Ground-state conditions on ⟨X⟩ for the transverse-field Ising ferromagnet on the lonsdaleite lattice, J = (−1, −1), h = 2.5

Spins 1/2 with Pauli matrices X, Y, Z sit on the infinite lonsdaleite lattice (hexagonal diamond). Its 3D cell has four sites (A1 to A4), and A2(−1,0,0) is A2 shifted by (−1,0,0) cells. Each cell's eight bonds form two symmetry classes:
class 1, J₁ = −1: A1–A2, A1–A2(−1,0,0), A1–A2(0,1,0), A3–A4, A3–A4(−1,0,0), A3–A4(0,1,0) (making sheets)
class 2, J₂ = −1: A1–A3, A2–A4(0,0,−1) (making dimers)
H = Σ J ZᵢZⱼ − h Σ Xᵢ counts each bond once, with h = 2.5. Bound x, the mean of ⟨X⟩ over the sites, from both sides, for every periodic state that has the least energy per site, e.

Bounds and ranges are rounded outwards (lower ends down, upper ends up). Widths and percentages come from the printed numbers.

Let z₁, z₂ be the means of ⟨ZZ⟩ over each class and x that of ⟨X⟩ over the sites. Then e = −1.5 z₁ − 0.5 z₂ − 2.5 x. A ground state is stationary, ⟨[H, O]⟩ = 0 for any local O. It is also stable, ⟨P†[H, P]⟩ ≥ 0, as no local operator P can lower its energy (Bratteli–Kishimoto–Robinson). Both conditions are linear in the state, so they survive averaging over symmetries.

Call A1 site 0 and its neighbours A2, A2(−1,0,0), A2(0,1,0), A3 sites 1 to 4. Then
  [H, Z₀]/2i = 2.5 Y₀
  [H, Y₀]/2i = −2.5 Z₀ + X₀Z₁ + X₀Z₂ + X₀Z₃ + X₀Z₄
For P = aZ₀ + ibY₀, stability reads a²(2.5 x) + 2ab(2.5) + b²(2.5 x + 3z₁ + z₂) ≥ 0 for all real a and b. So x > 0 and, since |⟨ZZ⟩| ≤ 1, the determinant gives 2.5 x² + 4x ≥ 2.5. That alone proves x ≥ 0.480.
Stationarity of Y₀Z₁, with equivalent strings merged, is
  x + 2.5 ⟨Y₀Y₁⟩ − 2.5 z₁ + 2⟨X₀Z₁Z₂⟩ + ⟨X₀Z₁Z₄⟩ = 0.

Any state bounds e from above. These repeat a unit along the given cell vectors, perhaps with commuting or disjoint gates on top, so that interval arithmetic can evaluate them on the infinite lattice.
optimized unit | repeated by | e ≤
four unentangled spins | (1,0,0) (0,1,0) (0,0,1) | −2.7812
four spins with 8 commuting gates exp(−iθSᶻSᶻ), one a bond, in local axes | (1,0,0) (0,1,0) (0,0,1) | −2.8071
one 16-site cluster | (2,2,0) (1,0,1) (1,0,−1) | −2.7972
one 16-site cluster joined by four 4-site gates | (2,2,0) (1,−1,0) (0,1,1) | −2.8080

The matrix ⟨P†Q⟩ over any list of operators is positive semidefinite in every state. A ground state averaged over symmetries keeps its energy, so entries can be equated under translations and 24 point operations, and many vanish or coincide by spin symmetries and time reversal. Optimizing over the remaining entries, or moments, is a semidefinite program, whose dual certificate is verified in interval arithmetic. The list is centred on A1, with 1 included, and reach is the sum of an operator's sites' distances from the centre, in bonds. This positivity uses X, Y, Z to reach 3 (126); H's own bond strings to reach 3 (16); other Pauli strings on bonds to reach 1 (32); products of spins two steps apart to reach 2 (162). Stability uses X, Y, Z to reach 2 (51); bond strings to reach 1 (36). The equations come from those short products O of two listed operators whose commutator needs no new moment. Each row minimizes and maximizes x, and also e where no trial energy is assumed.
row | constraints | moments | equations | x | width, of the possible 2 | e | seconds for x
1 | positivity, and e at most the unentangled state's | 1050 | 0 | 0.528 to 0.844 | 16% | ≥ −2.8209 | 4
2 | positivity, and e at most the best trial state's | 1050 | 0 | 0.595 to 0.776 | 9.1% | ≥ −2.8209 | 3
3 | positivity and stationarity, with no trial state | 1050 | 20 | −0.924 to 0.924 | 92% | −2.8202 to 2.8202 | 3
4 | row 3, and stability for P on one site | 1050 | 20 | 0.618 to 0.924 | 15% | −2.8202 to −2.5152 | 4
5 | row 3, and stability for sums of one-site operators | 1073 | 31 | 0.635 to 0.921 | 14% | −2.8202 to −2.6319 | 5
6 | row 5, with bond strings in those sums | 1207 | 73 | 0.666 to 0.919 | 13% | −2.8202 to −2.6927 | 6
7 | row 6 without stationarity | 1207 | 0 | 0.663 to 0.924 | 13% | −2.8209 to −2.6884 | 6
8 | row 6, and e at most the best trial state's | 1207 | 73 | 0.666 to 0.720 | 2.7% | ≥ −2.8202 | 6
9 | row 8 with longer lists | 3338 | 245 | 0.670 to 0.709 | 2.0% | ≥ −2.8162 | 72

Row 9 takes H's own bond strings to reach 5 (52); other Pauli strings on bonds to reach 3 (128); three-spin products to reach 2 (162) for positivity and X, Y, Z to reach 3 (126) for stability. The trial energy alone (row 2) leaves a window of 0.181, stability and stationarity alone (row 6) leave 0.253, and together (row 8) they leave 0.054. With no wavefunction at all, the conditions prove e ≤ −2.6927, which is weaker than even the unentangled state.

The rows' certificates aren't printed. Row 9 gives the best lower bound on e, and a trial state the best upper one. So −2.8162 ≤ e ≤ −2.8080, which is 0.0268 to 0.0350 below the unentangled state's −2.7812. Quantum Monte Carlo on 1024 sites at temperature 1/10 gives an uncertified −2.8101 ± 0.0007.
The result is 0.670 ≤ x ≤ 0.709, from row 9. The unentangled state has 0.625, which is ruled out, and the best trial state has 0.670. Row 8 also bounds other symmetry-averaged means:
mean | proved range
z₁ | 0.503 to 0.574
z₂ | 0.499 to 0.575
ZZ on A1–A4 (2 steps apart) | 0.448 to 0.544
ZZ on A1–A1(1,0,0) (2 steps apart) | 0.449 to 0.544
ZZ on A1–A3(0,0,−1) (3 steps apart) | 0.423 to 0.550
ZZ on A1–A3(1,0,0) (3 steps apart) | 0.436 to 0.544

At other fields, row 6 needs no trial state to give:
h | x | e | width of e's range, relative to its lower end
1 | 0.252 to 0.760 | −2.1261 to −1.3080 | 38%
1.5 | 0.384 to 0.832 | −2.2866 to −1.7683 | 23%
2 | 0.521 to 0.884 | −2.5165 to −2.2276 | 11%
3 | 0.814 to 0.942 | −3.2022 to −3.1649 | 1.2%
3.5 | 0.925 to 0.957 | −3.6529 to −3.6436 | 0.25%
4.5 | 0.972 to 0.975 | −4.6139 to −4.6125 | 0.030%